Lehmann's bounds on two ¹Σg⁺ levels of Ne₂¹⁸⁺ at R = 1.25 bohr

Two electrons move in the continuum around fixed nuclei: Ne(1) and Ne(2) are a distance R apart, where R = 1.25. In atomic units Ĥ = h₁ + h₂ + 1/r₁₂, with h = −∇²/2 − 10/r_Ne(1) − 10/r_Ne(2). Energies omit the nuclear repulsion, 100/1.25 = 80. The point group is D∞h, of whose rotations about the z axis only multiples of 45° are used to sort the states. In the sector ¹Σg⁺ (totally symmetric), the levels are E₀ ≤ E₁ ≤ …, with each multiplet counted once. Enclose the lowest few together.

Energy bounds are rounded outwards (lower ones and ρ down, upper ones up), and certified gaps are rounded up. The height above E₀ and its percentage come from the printed bounds.

The states of h below −12.8 are counted by the eigenvalues above 1 of its Birman–Schwinger kernel. Expanding that in 1300 Sturmians, with a bound on the rest, shows that eigenvalue number 16 is at most 0.954, so there are only 15: 4×σg + 3×σu + 2×πu + πg + δg. Gaussian orbitals |i⟩ approximate those, and πu + 2×σg + πg + 2×σu more allow for correlation. Bounds on their residuals prove h ≥ Σ eᵢ|i⟩⟨i| − 12.8(1 − P), where P projects on all 23. These are the main ones used below, with their radius about the centre of charge and their e:

orbital | √⟨r²⟩ | e
1σg | 0.646 | −58.015
1σu | 0.646 | −58.008
2σg | 0.503 | −24.312
2σu | 0.63 | −19.269
3σg | 1.0 | −19.054
3σu | 1.0 | −18.913
4σg | 1.1 | −13.437

Without repulsion a configuration has its bare energy, the sum of its e. A state with an electron outside P is only known to lie above −58.015 − 12.8 = −70.815, a ceiling on every bound from these orbitals. Bazley's projection restores part of the repulsion: by Cauchy–Schwarz, 1/r₁₂ is at least the operator that is (Q r₁₂ Q)⁻¹ on a set Q of configurations and 0 elsewhere, so that replacement lowers every level.

Alone in Q, a configuration is lifted by 1/⟨r₁₂⟩, which is less than its true ⟨1/r₁₂⟩, while the others stay at their bare energies. The lowest few are:

sector | configuration | bare | ⟨r₁₂⟩ | bare + 1/⟨r₁₂⟩ | ⟨1/r₁₂⟩
¹Σg⁺ | (1σg)² | −58.015 − 58.015 = −116.030 | 0.7395 | −114.68 | 3.52
¹Σg⁺ | (1σu)² | −58.008 − 58.008 = −116.016 | 0.7396 | −114.66 | 3.53
¹Σg⁺ | 1σg 2σg | −58.015 − 24.312 = −82.327 | 0.7569 | −81.01 | 1.75
¹Σg⁺ | 1σu 2σu | −58.008 − 19.269 = −77.277 | 0.8004 | −76.03 | 1.96
¹Σg⁺ | 1σg 3σg | −58.015 − 19.054 = −77.069 | 1.052 | −76.12 | 1.59
¹Σg⁺ | 1σu 3σu | −58.008 − 18.913 = −76.921 | 1.058 | −75.98 | 1.61
¹Σg⁺ | 1σg 4σg | −58.015 − 13.437 = −71.452 | 1.157 | −70.59 | 1.07

That projection supplies a ρ ≤ Eₙ. Take the lowest n Ritz functions ψ of K correlated Gaussians, with upper bounds λ and residuals r = (Ĥ − λ)ψ. If their matrix of (Ĥ − x)(Ĥ − ρ) has k negative eigenvalues, then at least k levels lie between x and ρ, so Eₙ₋ₖ > x. That is Lehmann's bound. Even with half its kinetic energy, h is certified to stay above −132. So with T the electrons' kinetic energy and any s > 0, Ĥ + c ≥ (T + s)/2 for c = 264 + s/2. Dividing the product by Ĥ + c gives a weighted bound, in which (ρ + c)μ takes the place of ‖r‖² when x is near λ, for a certified μ ≥ 2⟨r|(T + s)⁻¹|r⟩. For comparison, "one by one" estimates the gap from applying that to single functions from the top down, each taking as its ρ the better of the result for the level above and Bazley's bound on it.

¹Σg⁺ has 6·7/2 (σg⊗σg) + 5·6/2 (σu⊗σu) + 3·4/2 (πu⊗πu) + 2·3/2 (πg⊗πg) + 1·2/2 (δg⊗δg) = 46 configurations. With Q made from the lowest orbitals:

orbitals | size of Q | E₀ ≥ | E₁ ≥ | E₂ ≥
1 | 1 | −116.016 | −114.678 | −82.327
2 | 2 | −115.230 | −111.455 | −82.327
3 | 4 | −115.228 | −111.427 | −80.989
5 | 5 | −115.228 | −111.425 | −80.986
8 | 8 | −115.226 | −111.362 | −80.858
15 | 21 | −115.224 | −111.274 | −80.838
20 | 31 | −115.221 | −111.134 | −80.822
23 | 46 | −115.220 | −110.643 | −80.765

Take n = 2, ρ = −80.77, s = 100 and c = 314. In brackets is each Ritz value's gap to its weighted lower bound, with both rounded outwards:

K | λ₀ | λ₁ | seconds
4 | −113.066 (27.021) | −107.812 (30.676) | 0.1
8 | −115.058 (5.664) | −109.122 (8.529) | 0.3
16 | −115.188 (0.447) | −109.882 (0.918) | 0.6
32 | −115.2138 (0.0262) | −109.926 (0.055) | 1.3
64 | −115.2153 (0.0019) | −109.9290 (0.0019) | 4.5
128 | −115.21547 (0.00013) | −109.92915 (0.00017) | 14

At K = 128, the certified gaps compare with the estimates from the matrix's diagonal alone:

level | ‖r‖²/(ρ − λ) | unweighted gap | μ(ρ + c)/(ρ − λ) | weighted gap | one by one
E₀ | 69.0/34.44547 ≈ 2.0 | 2.1 | 1.78×10⁻⁵·233.23/34.44547 ≈ 0.00012 | 0.00013 | 0.00069
E₁ | 65.5/29.15915 ≈ 2.2 | 2.3 | 1.95×10⁻⁵·233.23/29.15915 ≈ 0.00016 | 0.00017 | 0.00016

level | leading configurations (uncertified) | best enclosure | height above E₀
E₀ | (1σg)² 50%, (1σu)² 49% | [−115.21560, −115.21547] | —
E₁ | (1σu)² 50%, (1σg)² 49% | [−109.92932, −109.92915] | [5.28615, 5.28645] (±0.0028%)